Coupled CH₃ tops in 2-methylbut-3-yn-2-ol

In 2-methylbut-3-yn-2-ol (SMILES C#CC(C)(C)O), with the dihedral C(also bonded to C)–C–O–H near 55°, top 1 is a CH₃ on C and top 2 a CH₃ on C. Let φᵢ be top i's angle from the potential's minimum, right-handed about the bond that points out to it. With pᵢ = −i∂/∂φᵢ, yᵢ = 1 − cos 3φᵢ and sᵢ = sin 3φᵢ, the model on the torus is, in cm⁻¹,

H = 5.34p₁² + 5.33p₂² − 0.05p₁p₂ + 722y₁ + 660y₂ + 91y₁y₂ − 103s₁s₂.

The potential was fitted to MP2/def2-TZVP energies of relaxed structures (rms error 7 cm⁻¹), and the kinetic terms come from the moments of inertia; the rounded numbers define H. Each pᵢ is conserved modulo 3. Let E(σ₁,σ₂) be the lowest level with pᵢ ≡ σᵢ, and bound E(0,0), E(1,0), E(0,1), E(1,1) and E(1,−1) well enough to order them. All claims are about this model, not about experiment.

Bounds, including derived ones and the separated tops' levels, are rounded outwards (lower ones down, upper ones up), unless marked ≈. The percentage comes from the printed numbers.

First separate the tops, using −0.05p₁p₂ ≥ −0.025(p₁² + p₂²), 91y₁y₂ ≥ 0 and −103s₁s₂ ≥ −51.5(s₁² + s₂²). Then H ≥ h₁ + h₂, with h₁ = 5.315p₁² + 722y₁ − 51.5s₁² and h₂ = 5.305p₂² + 660y₂ − 51.5s₂². Plane waves with a bounded tail give their two lowest levels from below: h₁ has 119.992 and 356.169 for σ = 0, and 119.992 and 356.169 for σ = ±1; h₂ has 113.772 and 337.75 for σ = 0, and 113.772 and 337.75 for σ = ±1. The sum of the two tops' lowest levels bounds a sector's lowest level. The smaller sum with one top excited, β, bounds its next level.

In every sector the separable bound is 233.764, and β = 457.742.

Against the upper bound E(0,0) ≤ 251.656644 found below, this is 17.9 too low (7.1% of E(0,0), in 300 ms), whereas the product state closest to the last Ritz vector below gives E(0,0) ≤ 252.18, 0.52 higher. Switching on one coupling at a time (uncertified), −0.05p₁p₂ moves the level by −0.00067 and leaves a slack of 0.58; 91y₁y₂ moves the level by 0.79 and leaves a slack of 0.79; −103s₁s₂ moves the level by −0.56 and leaves a slack of 17.

In waves with pᵢ = σᵢ + 3kᵢ, the diagonal is the kinetic energy plus 1473, and the elements for a step in (p₁, p₂) are −406.5 for ±(3, 0), −375.5 for ±(0, 3), 48.5 for ±(3, 3) and −3 for ±(3, −3). Keep |kᵢ| ≤ M. The Ritz vector's mean and variance, evaluated exactly, go into Temple's inequality with β. In the table it first beats the separable bound at M = 3, where it is 255.40 − 4283.3/(457.742 − 255.40) ≈ 234.2 for E(0,0). Differences between sectors are taken before the levels' bounds are rounded.

M | E(0,0) | E(1,0) − E(0,0) | E(0,1) − E(0,0) | E(1,1) − E(1,−1) | time
1 | no bound | no bound | no bound | no bound | –
2 | [127, 287] | [−163, 161] | [−163, 161] | [−172, 172] | 20 ms
3 | [234, 256] | [−23, 22] | [−23, 22] | [−26, 26] | 30 ms
4 | [250.1, 251.9] | [−2.1, 1.9] | [−2.1, 1.8] | [−2.5, 2.5] | 60 ms
5 | [251.586, 251.664] | [−0.11, 0.09] | [−0.10, 0.08] | [−0.13, 0.13] | 80 ms
6 | [251.6548, 251.6568] | [−0.0030, 0.0021] | [−0.0026, 0.0020] | [−0.0038, 0.0038] | 100 ms
7 | [251.656615, 251.656645] | [−5.1×10⁻⁵, 3.2×10⁻⁵] | [−3.9×10⁻⁵, 3.2×10⁻⁵] | [−7×10⁻⁵, 7×10⁻⁵] | 100 ms
8 | [251.656643, 251.656644] | [0.20×10⁻⁶, 1.08×10⁻⁶] | [1.45×10⁻⁶, 2.15×10⁻⁶] | [−8×10⁻⁷, 8×10⁻⁷] | 200 ms
9 | [251.656643, 251.656644] | [7.722×10⁻⁷, 7.784×10⁻⁷] | [1.8570×10⁻⁶, 1.8615×10⁻⁶] | [−6×10⁻⁹, 6×10⁻⁹] | 200 ms
10 | [251.656643, 251.656644] | [7.7644×10⁻⁷, 7.7648×10⁻⁷] | [1.8596×10⁻⁶, 1.8597×10⁻⁶] | [−2.6×10⁻¹¹, 2.6×10⁻¹¹] | 400 ms
11 | [251.656643, 251.656644] | [7.7646×10⁻⁷, 7.7647×10⁻⁷] | [1.8596×10⁻⁶, 1.8597×10⁻⁶] | [−10×10⁻¹⁴, 9×10⁻¹⁴] | 400 ms
12 | [251.656643, 251.656644] | [7.7646×10⁻⁷, 7.7647×10⁻⁷] | [1.8596×10⁻⁶, 1.8597×10⁻⁶] | [−5.47×10⁻¹⁵, −5.00×10⁻¹⁵] | 700 ms
13 | [251.656643, 251.656644] | [7.7646×10⁻⁷, 7.7647×10⁻⁷] | [1.8596×10⁻⁶, 1.8597×10⁻⁶] | [−5.2388×10⁻¹⁵, −5.2378×10⁻¹⁵] | 700 ms

The sign of E(1,0) − E(0,0) is fixed at M = 8, the sign of E(0,1) − E(0,0) is fixed at M = 8 and the sign of E(1,1) − E(1,−1) is fixed at M = 12. The last row's bounds also put E(0,1) − E(1,0) in [1.0831×10⁻⁶, 1.0832×10⁻⁶] and E(1,1) − E(0,1) in [7.7646×10⁻⁷, 7.7647×10⁻⁷], so the order in 2-methylbut-3-yn-2-ol is E(0,0) < E(1,0) < E(0,1) < E(1,1) < E(1,−1). The splitting E(1,0) − E(0,0) is 23.277 to 23.278 kHz. For independent tops the splittings would add; here the mean of E(1,±1) departs from that by an amount in [1.54×10⁻¹⁴, 1.55×10⁻¹⁴]. Alone, and uncertified, −0.05p₁p₂ would make E(1,1) − E(1,−1) equal to −2.2×10⁻¹⁵, and −103s₁s₂ to 4.8×10⁻¹⁶.

Gaps and ratios use the printed bounds unless stated. Intermediate decimals and uncertified values are each rounded from full precision. The conclusions use the row M = 13.